The saturation field of the two-orbital Kanamori model on the triangular bilayer

Spin-½ electrons move on an infinite two-dimensional lattice with sites A and B in each cell. Each site i also has a second orbital, labelled i′. Each cell's bonds, with the far end's cell offset in brackets, are of two types:
  α: A–A(1,0), B–B(1,0), A–A(0,1), B–B(0,1), A–A(1,1), B–B(1,1), with t = 1, t′ = 0.5
  β (between the layers): A–B, with t = 1.5, t′ = 0.75
Each site has seven bonds.

  H = Σ_bonds [−t T_ij − t′ T_i′j′] + Σ_sites [U d_i + U₂ d_i′ + ε′ n_i′ + U′ n_i n_i′ − J_H(2 S_i·S_i′ + (1/2) n_i n_i′ − P_ii′)],

with T_ij = Σ_σ (c†_iσ c_jσ + h.c.), n_i = n_i↑ + n_i↓, d_i = n_i↑ n_i↓, S_i the spin at i and P_ij = c†_i↑ c†_i↓ c_j↓ c_j↑ + h.c. Here U = 4, U₂ = 4, ε′ = 1, U′ = 2 and J_H = 1. There are n = 2 electrons per site, or 4 per cell. A field adds −ω times the total Sᶻ. What is the least ω = ω_c at which the state with all spins up is a ground state?

Bounds are rounded outwards (lower ones down, upper ones up), and Lanczos's values of Δ up; a tiny safety margin can shift even round values. Percentages come from the printed bounds.

A lower bound on ω_c. The polarized state cannot hop, and is an eigenstate of H with energy 2 per site. If one flipped spin changes H by Δ, a dilute gas of them wins for ω < −Δ. Apply 4 S⁻_A + S⁻_A′ − 4 S⁻_B − S⁻_B′, summed over the cells R with phase exp(ik·R) at k = (0, π). Lanczos's recursion from this state has the diagonal elements 9/17, ≈5.2042, ≈5.0131, ≈4.8264, ≈5.1041 and squared couplings 28525/1156, ≈34.567, ≈35.716, ≈27.082. Numbers marked ≈ are rounded from exact fractions, which the later steps use. Two vectors give Δ ≤ −2.6231, and further ones −4.0301, −4.8932 and −5.2838.
A larger basis has every configuration, up to translation, that H reaches in a few steps from a flip within one site. With 64 of them, the lowest Δ is about −1.071 at k = (0, 0), −1.968 at (0, π/2), −2.831 at (0, π), −1.520 at (π/3, −π/3), −2.407 at (2π/3, −2π/3), −3.123 at (2π/3, 2π/3) and −2.887 at (π, π/2). At k = (2π/3, 2π/3) the proved bounds are:
steps | configurations | ω_c is at least
1 | 64 | 3.1228
2 | 208 | 5.0110
3 | 448 | 5.9515
4 | 784 | 6.3770
The flip can also fall apart. A hole at k = (2π/3, 2π/3) changes H by at most −5.4999, and a distant down electron at k = (0, 0) by at most −1.5000, so ω_c ≥ 6.9999, which is better.

An upper bound. Spread the terms of one cell of H − ωSᶻ − μ Σ (n_i + n_i′) over equivalent places in a cluster operator h, or in several (I, II, …). The whole is then a positive sum of symmetric copies of these, so if all spins up is lowest in each, it is an exact ground state. The table has the least ω for which this was proved, with each type of term's total shared equally and with the shares optimized. In equal sharing, each of several clusters counts once for every symmetric copy that it has per cell. All sites are equivalent. Sites are named by position, so B10 is site B of cell (1,0).
row | sites | bonds | equal weights | optimized | excess over 6.9999 | seconds
(a) | A00 B00; A00 A01 | 1β; 1α | 18.134 | 12.190 | 74% | 0.1
(b) | A00 B00 A01 | 1α 1β | 15.610 | 11.542 | 65% | 0.9
(c) | A00 B00 A01 B01 | 2α 2β | 11.304 | 11.304 | 61% | 6
(d) | A00 B00 A01 A11 | 3α 1β | 9.992 | 8.292 | 18% | 15

Row (a), with sites numbered from 1 as listed, has bonds β 12 in I and α 12 in II. At ω = 12.2 and μ = 4.257, take
  h on I = −1.5 T_12 − 0.75 T_1′2′ + 0.286(P_11′ + P_22′)/2 − 0.707(S_1·S_1′ + S_2·S_2′)/2 + 1.605(d_1 + d_2)/2 + 1.883(d_1′ + d_2′)/2 + 0.308(n_1 n_1′ + n_2 n_2′)/2 − 0.964(n_1′ + n_2′)/2 − 1.337(n_1 + n_2)/2 − 4.921(Sᶻ_1 + Sᶻ_2)/2 − 4.492(Sᶻ_1′ + Sᶻ_2′)/2.
  h on II = −6 T_12 − 3 T_1′2′ + 1.714(P_11′ + P_22′)/2 − 3.293(S_1·S_1′ + S_2·S_2′)/2 + 6.395(d_1 + d_2)/2 + 6.117(d_1′ + d_2′)/2 + 2.692(n_1 n_1′ + n_2 n_2′)/2 − 5.55(n_1′ + n_2′)/2 − 7.177(n_1 + n_2)/2 − 19.479(Sᶻ_1 + Sᶻ_2)/2 − 19.908(Sᶻ_1′ + Sᶻ_2′)/2.
All spins up has −6.87625 and −30.55175. With Sᶻ lower by ½, 1, 3/2, … the lowest levels exceed that by about 0.11, 0.002, 0.71, 1.14, 2.95, 4.50, 7.06, 9.41 on I; 0.24, 0.008, 3.40, 5.23, 13.35, 19.91, 29.88, 39.39 on II. So ω_c ≤ 12.2. The table's 12.190 has a separate certificate, not shown, with less rounded coefficients.

Row (c) has bonds α 13 24, β 12 34. At ω = 11.31 and μ = 3.5, take
  h = −6(T_13 + T_24)/2 − 3(T_1′3′ + T_2′4′)/2 − 1.5(T_12 + T_34)/2 − 0.75(T_1′2′ + T_3′4′)/2 + 2(P_11′ + P_22′ + P_33′ + P_44′)/4 − 4(S_1·S_1′ + S_2·S_2′ + S_3·S_3′ + S_4·S_4′)/4 + 8(d_1 + d_2 + d_3 + d_4)/4 + 8(d_1′ + d_2′ + d_3′ + d_4′)/4 + 3(n_1 n_1′ + n_2 n_2′ + n_3 n_3′ + n_4 n_4′)/4 − 5(n_1′ + n_2′ + n_3′ + n_4′)/4 − 7(n_1 + n_2 + n_3 + n_4)/4 − 22.62(Sᶻ_1 + Sᶻ_2 + Sᶻ_3 + Sᶻ_4)/4 − 22.62(Sᶻ_1′ + Sᶻ_2′ + Sᶻ_3′ + Sᶻ_4′)/4.
All spins up has −32.62. The levels exceed that by about 0.33, 0.003, 1.37, 2.05, 3.52, 5.17, 6.98, 8.97, 12.63, 16.48, 20.48, 24.67, 29.65, 33.93, 39.91, 45.24. So ω_c ≤ 11.31. The table's 11.304 has a separate certificate.

Row (d) is best, and equal weights reach only 9.992. Result: 6.9999 ≤ ω_c ≤ 8.292. So no larger complex can lie more than 1.2921 per flip below the best of the trial states. The upper bound comes from row (d), by a separate certificate that is not shown.